An acceptor in a cubic valence band under uniaxial strain

The Luttinger parameters are γ₁ = 1, γ₂ = 0.05 and γ₃ = 0.35. With spin-3/2 matrices J, in effective atomic units, H = 0.5625p² − 0.05Σ_a p_a²J_a² − 0.35Σ_(a<b) p_ap_b(J_aJ_b + J_bJ_a) + 0.25J_z² − 1/r. Enclose E, the lowest level with F_z = L_z + J_z ≡ 1/2 mod 4 and odd parity, in the 3D continuum.

Bounds, including intermediate ones, are rounded outwards (lower ones down, upper ones up); even an exact value may get a small safety margin. Gaps and percentages come from the printed numbers.

The bands' inverse masses are 0.9 and 1.1 along [001], and 0.3 and 1.7 along [111]. At p = 0 the states J_z = 3/2, 1/2, −1/2, −3/2 have energies 0.5625, 0.0625, 0.0625 and 0.5625, so the lowest edge is E₀ = 0.0625. The kinetic energy is ½p·Gp for a 12×12 matrix G, whose symmetric choice has eigenvalues −0.05944 (×4), 1.009 (×4), 1.95 (×2) and 2.15 (×2). The momenta commute, so −0.6iε_abc J_c + 0.4iε_abc J_c³ can be added to G_ab for free, which makes them 0.3 (×8), 2.1 (×2) and 2.7 (×2).

The kinetic energy is at least 0.1495p², and the sector's lowest Coulomb level has n = 2, so E ≥ −1/(2·0.299·2²) + 0.0625 ≥ −0.3556. From above, the trial function r e^(−λr) with nℓ, m, spin = 2p, 1, −1/2 has ⟨H⟩ = 0.49λ² − 0.5λ + 0.0625, and λ = 0.51 gives E ≤ −0.0650.

To prove E ≥ ε, show that H − ε has no negative eigenvalue. For a share t of the kinetic energy, write H − ε = [t(p² + λ²)/2 − 1/r] + W. The bracket is diagonal in the Sturmians, which are Coulomb functions with the common exponent λ and ⟨1/r⟩ = 1. Its entries are tλn − 1, with n = radial nodes + ℓ + 1, so only the first few are negative. W is a sum of squares ‖Xψ‖². Projecting each Xψ on a few Sturmians can only lower it, and leaves a finite matrix (Bazley–Fox).

Now every square is projected on n ≤ N + 1 and ℓ ≤ max ℓ + 1. The upper bound is Rayleigh–Ritz's on n ≤ N, with its own λ, and both are checked in interval arithmetic.
N | max ℓ | functions | λ | t | lower | upper | gap/binding | seconds, given λ
2 | 1 | 3 | 1.3 | 0.28 | −0.180 | −0.069 | 0.72 | 0.1
3 | 2 | 6 | 1.1 | 0.28 | −0.115 | −0.075 | 0.26 | 0.1
4 | 3 | 16 | 1.1 | 0.26 | −0.0986 | −0.0867 | 0.077 | 0.2
6 | 5 | 47 | 1.1 | 0.25 | −0.0929 | −0.09086 | 0.013 | 0.2
8 | 6 | 89 | 1.5 | 0.13 | −0.09181 | −0.09127 | 0.0035 | 0.2
11 | 7 | 212 | 1.5 | 0.13 | −0.091554 | −0.091475 | 5.1e-4 | 0.4
15 | 8 | 356 | 1.5 | 0.13 | −0.091519 | −0.091493 | 1.7e-4 | 0.9
19 | 9 | 690 | 2 | 0.077 | −0.0915055 | −0.0915021 | 2.2e-5 | 3
The binding energy obeys 0.1540021 ≤ E₀ − E ≤ 0.1540055, and relative gaps use its lower end. The earlier lower bound falls short of the best upper one by 171% (G's least eigenvalue).

At N = 11 and ε = −0.091554, W = ½p·(G − 0.13)p + diag(0.507804, 0.007804, 0.007804, 0.507804).

Keeping only the lowest angular momenta, at N = 11 and the same λ, with t searched afresh:
max ℓ | its weight in ψ at N = 19 (uncertified) | lower | upper
1 | 0.9760 | −0.189 | −0.076
3 | 0.0222 | −0.0939 | −0.0902
5 | 0.0017 | −0.09174 | −0.09137

The best Ritz function's moments (uncertified), with the first trial's in brackets, are ⟨1/r⟩ ≈ 0.370 (0.255), ⟨r⟩ ≈ 3.60 (4.90), ⟨p²⟩ ≈ 0.592 (0.260), ⟨J_z⟩ ≈ −0.238 (−0.500) and ⟨J_z²⟩ ≈ 0.373 (0.250).

Other levels, bounded the same way:
sector | level | lower | upper | level − E ≥ | ≤
F_z ≡ 3/2 mod 4, even | 1 | −0.2486 | −0.2466 | −0.1571 | −0.1550
F_z ≡ 1/2 mod 4, even | 1 | −0.59036 | −0.58971 | −0.49886 | −0.49820
F_z ≡ 3/2 mod 4, odd | 1 | −0.09371 | −0.09368 | −0.00221 | −0.00217

The sector's lowest level of H + gJ_z² is concave in g, and its slope is the mean ⟨J_z²⟩. So the chords between lower bounds at ±g and E ≤ −0.0915021 enclose that mean.
g | lower at g | lower at −g | mean ≥ | ≤
0.07 | −0.0674618 | −0.1211121 | 0.343 | 0.423
0.007 | −0.0889192 | −0.0941447 | 0.3689 | 0.3776
0.0008 | −0.0912073 | −0.0918044 | 0.3685 | 0.3779